Boundary terms in a cluster bound for the Kondo lattice model on the two-leg ladder at n = 1/2

Spin-½ electrons move on an infinite one-dimensional lattice with sites A and B in each cell. Each site i also has a localized spin ½, labelled i′. Each cell's bonds, with the far end's cell offset in brackets, are of two types:
  α (legs): A–A(1), B–B(1), with t = 1
  β (rungs): A–B, with t = 1.5
Each site has three bonds.

  H = −Σ_bonds t T_ij + Σ_sites J_K S_i·S_i′,

with T_ij = Σ_σ (c†_iσ c_jσ + h.c.), n_i = n_i↑ + n_i↓ and S_i the spin at i. Here J_K = 6. There are n = 1/2 electrons per site, or 1 per cell, and e is the ground-state energy per site.

Take the cluster A0 A1 B1 A2, with sites numbered 1 to 4 in that order. Sites are named by position, so B1 is site B of cell 1. Which equalities between the means of equivalent operators raise its lower bound on e most, once the weights of H's own terms are optimized?

Bounds are rounded outwards (lower ones down, upper ones up). Gaps and percentages come from the printed numbers.

Averaging a ground state over the lattice's symmetries keeps its energy and gives equivalent terms equal means. All sites are equivalent. So if a cluster operator h has the same total coefficient, for each type of term, as one cell of H − μ Σ n_i, then 2e − μ = ⟨h⟩, which is at least the lowest level λ of h over all sectors of particle number and Sᶻ. Each bound has its own best μ, and a cluster's means refer to a mixture of the lowest states of h with the right density. The cluster has the bonds α 12 24, β 23. Equal weights give
  h = −(T_12 + T_24) − 1.5 T_23 + 3(S_1·S_1′ + S_2·S_2′ + S_3·S_3′ + S_4·S_4′) − μ[0.5(n_1 + n_2 + n_3 + n_4)],
and e ≥ −3.0973 at μ ≈ −4.67. The largest sector has 346 states. Some of the means that should agree are (uncertified)
  S_1·S_1′ −0.256, S_2·S_2′ −0.294, S_3·S_3′ −0.511;
  n_1 0.363, n_2 0.553, n_3 0.721.
The optimized weights, at μ = −4.72, round to
  h = −2(T_12 + T_24)/2 − 1.5 T_23 + 3.56(S_1·S_1′ + S_4·S_4′)/2 + 5.27 S_2·S_2′ + 3.17 S_3·S_3′ + 2.72(n_1 + n_4)/2 + 4.27 n_2 + 2.45 n_3.
With 0, 1, 2, … electrons the lowest levels are about 0.00, −1.360, −1.358, −1.352, −0.48, 2.23, 5.12, 10.01, 18.88. The proved minimum gives e ≥ [−1.3602 − 4.72]/2 = −3.0401. A separate certificate, not shown, has less rounded coefficients, and its own minimum over all particle numbers gives −3.0383.

Upper bounds come from trial states. Uncorrelated sites, filled at random so as to minimize just the on-site terms, have energy −2.25. A Fermi sea among frozen local spins (hardly any net spin) gives e ≤ −1.7656. Matrix-product states of bond dimension 16, 40 and 100 give e ≤ −2.8598, −2.8754 and −2.8776. A gap is the distance from a lower bound to −2.8776, relative to the energy −2.25 + 2.8776 = 0.6276 gained over the uncorrelated sites.

If operators F and G are equivalent in the lattice, a multiple of F − G may be added to h, and the best one forces ⟨F⟩ = ⟨G⟩. Below, operators are averaged over the permutations generated by (1 4). We write X_ij = Σ_σ (c†_iσ c_jσ + h.c.) n_i,−σ and S_ij = ½ c†_i σ c_j + h.c. (σ being the Pauli matrices). For the five types of operator whose means disagree most, among simple ones on up to three orbitals, imposing just the most violated relation gives
  S_1′·S_12 − S_2′·S_12, with mean 0.102: e ≥ −3.0043;
  S_3′·S_23 − S_2′·S_23, with mean 0.064: e ≥ −3.0236;
  S_1′·S_13 − S_3′·S_13, with mean 0.032: e ≥ −3.0373;
  S_2·S_3′ − S_2′·S_3, with mean 0.026: e ≥ −3.0346;
  X_12 − X_21, with mean 0.025: e ≥ −3.0332.
Each step below makes such trials and keeps the best, reoptimizing all coefficients. An arrow is a translation, and ~ another symmetry.
step | F | G | their sites | ⟨F⟩, ⟨G⟩ before | both after | lower bound | its rise as a share of the starting gap
1 | S_1′·S_12 | S_2′·S_12 | A0 A1 ~ A1 A0 | −0.161, −0.263 | −0.184 | −3.0043 | 21%
2 | S_3′·S_23 | S_2′·S_23 | B1 A1 ~ A1 B1 | −0.281, −0.388 | −0.312 | −2.9753 | 18%
3 | n_2 S_1′·S_2′ | n_1 S_1′·S_2′ | A1 A0 ~ A0 A1 | 0.030, 0.018 | 0.031 | −2.9745 | 0.5%
4 | X_21 | X_12 | A1 A0 ~ A0 A1 | 0.035, 0.028 | 0.034 | −2.9741 | 0.2%
5 | S_1′·S_13 | S_3′·S_13 | A0 B1 ~ B1 A0 | −0.017, −0.029 | −0.023 | −2.9741 | 0%
6 | n_2 S_2′·S_3′ | n_3 S_2′·S_3′ | A1 B1 ~ B1 A1 | 0.051, 0.048 | 0.051 | −2.9740 | 0.1%

Optimizing the weights of H's terms imposes 4 relations and gives −3.0383. Whole families (on any orbitals, primed or not), with d_i = n_i↑ n_i↓, add to that:
family | more relations | lower bound | share of that gap closed
+ S_k·S_ij | 3 | −2.9751 | 39%
+ n_k S_i·S_j | 9 | −3.0115 | 17%
+ d_k S_i·S_j | 9 | −3.0214 | 11%
+ S_i·S_j | 3 | −3.0289 | 5.8%
+ X_ij | 3 | −3.0325 | 3.6%
+ d_i | 2 | −3.0375 | 0.5%
+ n_i d_j | 3 | −3.0381 | 0.1%
+ the families on up to two orbitals together | 11 | −3.0029 | 22%
+ the families on up to three orbitals together | 32 | −2.9728 | 41%
The single families' largest mismatches at the optimized weights are S_1′·S_12 −0.161 against S_2′·S_12 −0.263; n_1 S_2·S_2′ −0.119 against n_2 S_1·S_1′ −0.135; d_2 S_1′·S_2′ 0.00001 against d_1 S_1′·S_2′ −0.004; S_2·S_3′ −0.056 against S_2′·S_3 −0.082; X_12 0.050 against X_21 0.025; d_1 0.006 against d_3 0.004; n_1 d_2 0.002 against n_2 d_1 0.0001.
The last row took 2 s from a warm start, and the six chosen relations reach 98% of its gain over their starting point.

The gap 0.0952 of the best bound splits among the terms of H by the difference of their uncertified means:
term | coefficient per site | mean in the bound | in the best trial state | part of the gap
S_i·S_i′ | 6 | −0.34242 | −0.35260 | −0.0611
T_ij on α bonds | −1 | 0.44628 | 0.30473 | 0.1416
T_ij on β bonds | −0.75 | 0.62930 | 0.60969 | 0.0147

Result: −2.9728 ≤ e ≤ −2.8776, a gap of 15%. The lower bound comes from adding the families on up to three orbitals together, by a separate certificate that is not shown.